Model of an ion on its carrier and first blue sideband: bounds on ⟨σz⟩

A doublet (σz = ±1, σ₊ = σ₋† = |↑⟩⟨↓|) couples to an untruncated oscillator a. In units of a's quantum,
H = a†a + σz + 1.5(σ₊ + σ₋) + 0.8(a†σ₊ + aσ₋).
Enclose ⟨σz⟩ in the lowest of the states that H connects to |0,↑⟩ (no quanta).

Bounds are rounded outwards (lower ones down, upper ones up), and pivots are rounded down. Widths come from the printed numbers.

aσ₋ annihilates |0,↑⟩, and σ₋ and a†σ₊ alternately generate |0,↑⟩, |0,↓⟩, |1,↑⟩, |1,↓⟩, |2,↑⟩, …. In this chain d(n) = ⟨n|H|n⟩ and β(n) = ⟨n−1|H|n⟩², counting sites from 0.
|j,↑⟩: d(2j) = j + 1, β(2j) = 0.64j.
|j,↓⟩: d(2j+1) = j − 1, β(2j+1) = 2.25.
Thus d = 1, −1, 2, 0, 3, 1, 4, 2, … and β = 0, 2.25, 0.64, 2.25, 1.28, 2.25, 1.92, 2.25, ….

The lowest state is a trial state for H + εσz, whose lowest level therefore obeys E(ε) ≤ E(0) + ε⟨σz⟩. So E(0) is needed from above, and E(±ε) from below. The state ψ = (50, −100, 30, −27, 7, −4, 1) has Σψ² = 14195 and Σdψ² = 2500 − 10000 + 1800 + 147 + 16 + 4 = −5533, and the links subtract 2(5000√2.25 + 3000√0.64 + 810√2.25 + 189√1.28 + 28√2.25 + 4√1.92) ≥ 22752.7, so ⟨H⟩ ≤ (−5533 − 22752.7)/14195 ≤ −1.9926. Its own value of σz, (2500 − 10000 + 900 − 729 + 49 − 16 + 1)/14195 ≈ −0.514, is no bound.

For ε = 0.05, d(2j) = j + 1.05 and d(2j+1) = j − 1.05. For any weight q > 0, a link can lower the energy by at most qψ(n)² + (β/q)ψ(n−1)², by a completed square. So H ≥ diag R, with R(n) = d(n) − q(n) − β(n+1)/q(n+1) and q(0) = 0. The weights q(2j) = 0.8j and q(2j+1) = 2 give
R(2j) = j + 1.05 − 0.8j − 1.125 = 0.2j − 0.075,
R(2j+1) = j − 1.05 − 2 − 0.8 = j − 3.85.
Beyond site 6, R(n) ≥ R(7) = −0.85 ≥ x = −2.0189, so there the pivots of H − x, eliminated inwards by p(n) = d(n) − x − β(n+1)/p(n+1), are at least q(n). From q(7) = 2, rounding down:
p(6): 6.0689 − 2.25/2 → 4.9439
p(5): 2.9689 − 1.92/4.9439 → 2.5805
p(4): 5.0689 − 2.25/2.5805 → 4.1969
p(3): 1.9689 − 1.28/4.1969 → 1.6639
p(2): 4.0689 − 2.25/1.6639 → 2.7166
p(1): 0.9689 − 0.64/2.7166 → 0.7333
p(0): 3.0689 − 2.25/0.7333 → 0.0005
All are positive, so E(0.05) ≥ −2.0189.

For ε = −0.05, d(2j) = j + 0.95 and d(2j+1) = j − 0.95. The same q gives R(2j) = 0.2j − 0.175 and R(2j+1) = j − 3.75. Beyond site 6, R(n) ≥ R(7) = −0.75 ≥ x = −1.9678, and from q(7) = 2:
p(6): 5.9178 − 2.25/2 → 4.7928
p(5): 3.0178 − 1.92/4.7928 → 2.6171
p(4): 4.9178 − 2.25/2.6171 → 4.058
p(3): 2.0178 − 1.28/4.058 → 1.7023
p(2): 3.9178 − 2.25/1.7023 → 2.596
p(1): 1.0178 − 0.64/2.596 → 0.7712
p(0): 2.9178 − 2.25/0.7712 → 0.0002
So E(−0.05) ≥ −1.9678.

Hence ⟨σz⟩ ≥ (−2.0189 + 1.9926)/0.05 = −0.526 and ⟨σz⟩ ≤ (−1.9926 + 1.9678)/0.05 = −0.496. With more digits in the energies:
last site kept | ε | lower | upper | width/range of σz
3 | ±0.1 | −1.06 | 0.02 | 0.54
3 | ±0.01 | −5.8 | 4.7 | 5.3
3 | ±0.001 | −53 | 52 | 53
6 | ±0.1 | −0.530 | −0.492 | 0.019
6 | ±0.01 | −0.522 | −0.500 | 0.011
6 | ±0.001 | −0.61 | −0.42 | 0.095
11 | ±0.1 | −0.529 | −0.493 | 0.018
11 | ±0.01 | −0.5129 | −0.5093 | 0.0018
11 | ±0.001 | −0.51127 | −0.51091 | 1.8e-4

The curvature −E″(0) ≈ 0.35 adds about 0.35|ε| to the width at small ε, while errors in the energies are divided by |ε|. From the row with last site 11 and ε = ±0.001, −0.51127 ≤ ⟨σz⟩ ≤ −0.51091.